Traces of powers of H for seven Pauli strings on three qubits

Each site has a spin ½ with Pauli matrices X, Y, Z, and a string is a product of these. From symmetries and four moments of the spectrum, bound the lowest eigenvalue E₀ of
  (a) H = −X₁Z₂ + X₁X₃ + Z₁X₃ − Z₁Z₃ − X₂Z₃ + Y₂Z₃ − Z₁Z₂X₃
  (b) H = X₁Z₂ − 2X₁X₃ + Z₁X₃ − Z₁Z₃ − X₂Z₃ − Y₂Z₃ + 2Z₁Z₂X₃
  (c) H = 3X₁Z₂ − X₁X₃ − 3Z₁X₃ + 3Z₁Z₃ + X₂Z₃ + 4Y₂Z₃ − Z₁Z₂X₃

Bounds are rounded outwards (lower ones down, upper ones up). Percentages come from the rounded numbers as printed.

(a) Let τ be the trace divided by 8, which picks out the constant term. Then τ(H) = 0 and τ(H²) = 1 + 1 + 1 + 1 + 1 + 1 + 1 = 7. The commuting pairs give
  2(−X₁Z₂)(X₁X₃) = −2Z₂X₃
  2(X₁X₃)(−Z₁Z₃) = 2Y₁Y₃
  2(Z₁X₃)(−Z₁Z₂X₃) = −2Z₂
  2(−Z₁Z₃)(−X₂Z₃) = 2Z₁X₂
  2(−Z₁Z₃)(Y₂Z₃) = −2Z₁Y₂
  2(−X₂Z₃)(−Z₁Z₂X₃) = 2Z₁Y₂Y₃
  2(Y₂Z₃)(−Z₁Z₂X₃) = 2Z₁X₂Y₃
so H² = 7 − 2Z₂X₃ + 2Y₁Y₃ + 2Z₁X₂Y₃ + 2Z₁Y₂Y₃ − 2Z₂ + 2Z₁X₂ − 2Z₁Y₂. Pairing equal strings, τ(H³) = 0 and τ(H⁴) = 7² + 2² + 2² + 2² + 2² + 2² + 2² + 2² = 77.

By Samuelson's inequality, a value taken by a fraction w of a list is within √(variance·(1/w − 1)) of its mean. With w = 1/8, E₀ ≥ −√(7·7) = −7.

The string Y₁Z₂ anticommutes with every term, so −E₀ is a level of equal multiplicity, and E₀² fills at least 1/4 of the spectrum of H². For H², the variance is τ(H⁴) − τ(H²)². Here the mean is 7 and the variance is 77 − 49 = 28. So E₀² ≤ 7 + √(28·3) = 7 + 2√21, and E₀ ≥ −4.0206.

The best mixed state proportional to (H − b)² has as its energy the lower root of τ(H²)x² − τ(H³)x − τ(H²)². From 7x² − 49 = 0, E₀ ≤ −√7 ≤ −2.6457. To do better, take the state (unnormalized, with Z = 1 on ↑):
  (1 + i)|↑↑↓⟩ + 4|↑↓↑⟩ + (−1 − i)|↓↑↑⟩ + (3 + 3i)|↓↑↓⟩ − 4|↓↓↑⟩ − 7|↓↓↓⟩ on sites 1, 2 and 3, with ⟨X₁Z₂⟩ = 44/103, ⟨X₁X₃⟩ = −60/103, ⟨Z₁X₃⟩ = −44/103, ⟨Z₁Z₃⟩ = 63/103, ⟨X₂Z₃⟩ = 50/103, ⟨Y₂Z₃⟩ = −50/103, ⟨Z₁Z₂X₃⟩ = 68/103
This gives ⟨H⟩ = −44/103 − 60/103 − 44/103 − 63/103 − 50/103 − 50/103 − 68/103 = −379/103 ≤ −3.6796.

Hence −4.0206 ≤ E₀ ≤ −3.6796, a gap of 9.3% of the trial energy's depth below the spectrum's mean (at 0). Numerically (uncertified) E₀ ≈ −3.6923, so the lower bound has 96% of the slack.

(b) Here τ(H²) = 1 + 4 + 1 + 1 + 1 + 1 + 4 = 13. The commuting pairs give
  2(X₁Z₂)(−2X₁X₃) = −4Z₂X₃
  2(−2X₁X₃)(−Z₁Z₃) = −4Y₁Y₃
  2(Z₁X₃)(2Z₁Z₂X₃) = 4Z₂
  2(−Z₁Z₃)(−X₂Z₃) = 2Z₁X₂
  2(−Z₁Z₃)(−Y₂Z₃) = 2Z₁Y₂
  2(−X₂Z₃)(2Z₁Z₂X₃) = −4Z₁Y₂Y₃
  2(−Y₂Z₃)(2Z₁Z₂X₃) = 4Z₁X₂Y₃
so H² = 13 − 4Z₂X₃ − 4Y₁Y₃ + 4Z₁X₂Y₃ − 4Z₁Y₂Y₃ + 4Z₂ + 2Z₁X₂ + 2Z₁Y₂. Pairing equal strings, τ(H³) = 0 and τ(H⁴) = 13² + 4² + 4² + 4² + 4² + 4² + 2² + 2² = 257.

With w = 1/8, E₀ ≥ −√(13·7) = −√91 ≥ −9.5394.

The string Y₁Z₂ anticommutes with every term, so E₀² fills at least 1/4 of the spectrum of H². Here the mean is 13 and the variance is 257 − 169 = 88. So E₀² ≤ 13 + √(88·3) = 13 + 2√66, and E₀ ≥ −5.4082.

From 13x² − 169 = 0, E₀ ≤ −√13 ≤ −3.6055. To do better, take the state:
  6|↑↑↑⟩ − 4|↑↑↓⟩ + (2 + 2i)|↑↓↑⟩ + (1 + i)|↑↓↓⟩ + 4|↓↑↓⟩ + (1 + i)|↓↓↑⟩ on sites 1, 2 and 3, with ⟨X₁Z₂⟩ = ⟨Z₁X₃⟩ = −1/2, ⟨X₁X₃⟩ = 13/20, ⟨Z₁Z₃⟩ = 1/2, ⟨X₂Z₃⟩ = ⟨Y₂Z₃⟩ = 2/5, ⟨Z₁Z₂X₃⟩ = −7/10
This gives ⟨H⟩ = −1/2 − 2·(13/20) − 1/2 − 1/2 − 2/5 − 2/5 + 2·(−7/10) = −5.

Hence −5.4082 ≤ E₀ ≤ −5, a gap of 8.2% of the trial energy's depth below the spectrum's mean (at 0). Numerically E₀ ≈ −5.0328, so the lower bound has 92% of the slack.

(c) Here τ(H²) = 9 + 1 + 9 + 9 + 1 + 16 + 1 = 46. The commuting pairs give
  2(3X₁Z₂)(−X₁X₃) = −6Z₂X₃
  2(−X₁X₃)(3Z₁Z₃) = 6Y₁Y₃
  2(−3Z₁X₃)(−Z₁Z₂X₃) = 6Z₂
  2(3Z₁Z₃)(X₂Z₃) = 6Z₁X₂
  2(3Z₁Z₃)(4Y₂Z₃) = 24Z₁Y₂
  2(X₂Z₃)(−Z₁Z₂X₃) = −2Z₁Y₂Y₃
  2(4Y₂Z₃)(−Z₁Z₂X₃) = 8Z₁X₂Y₃
so H² = 46 − 6Z₂X₃ + 6Y₁Y₃ + 8Z₁X₂Y₃ − 2Z₁Y₂Y₃ + 6Z₂ + 6Z₁X₂ + 24Z₁Y₂. Pairing equal strings, τ(H³) = 0 and τ(H⁴) = 46² + 6² + 6² + 8² + 2² + 6² + 6² + 24² = 2904.

With w = 1/8, E₀ ≥ −√(46·7) = −√322 ≥ −17.9444.

The string Y₁Z₂ anticommutes with every term, so E₀² fills at least 1/4 of the spectrum of H². Here the mean is 46 and the variance is 2904 − 2116 = 788. So E₀² ≤ 46 + √(788·3) = 46 + 2√591, and E₀ ≥ −9.7274.

From 46x² − 2116 = 0, E₀ ≤ −√46 ≤ −6.7823. To do better, take the state:
  |↑↑↑⟩ − 3|↑↑↓⟩ + i|↑↓↑⟩ − i|↑↓↓⟩ − 7|↓↑↑⟩ + 3|↓↑↓⟩ + (1 + 5i)|↓↓↑⟩ on sites 1, 2 and 3, with ⟨X₁Z₂⟩ = −7/16, ⟨X₁X₃⟩ = ⟨Z₁Z₂X₃⟩ = 19/48, ⟨Z₁X₃⟩ = 17/48, ⟨Z₁Z₃⟩ = ⟨Y₂Z₃⟩ = −37/48, ⟨X₂Z₃⟩ = −7/48
This gives ⟨H⟩ = 3·(−7/16) − 19/48 − 3·(17/48) + 3·(−37/48) − 7/48 + 4·(−37/48) − 19/48 = −209/24 ≤ −8.7083.

Hence −9.7274 ≤ E₀ ≤ −8.7083, a gap of 12% of the trial energy's depth below the spectrum's mean (at 0). Numerically E₀ ≈ −8.7462, so the lower bound has 96% of the slack.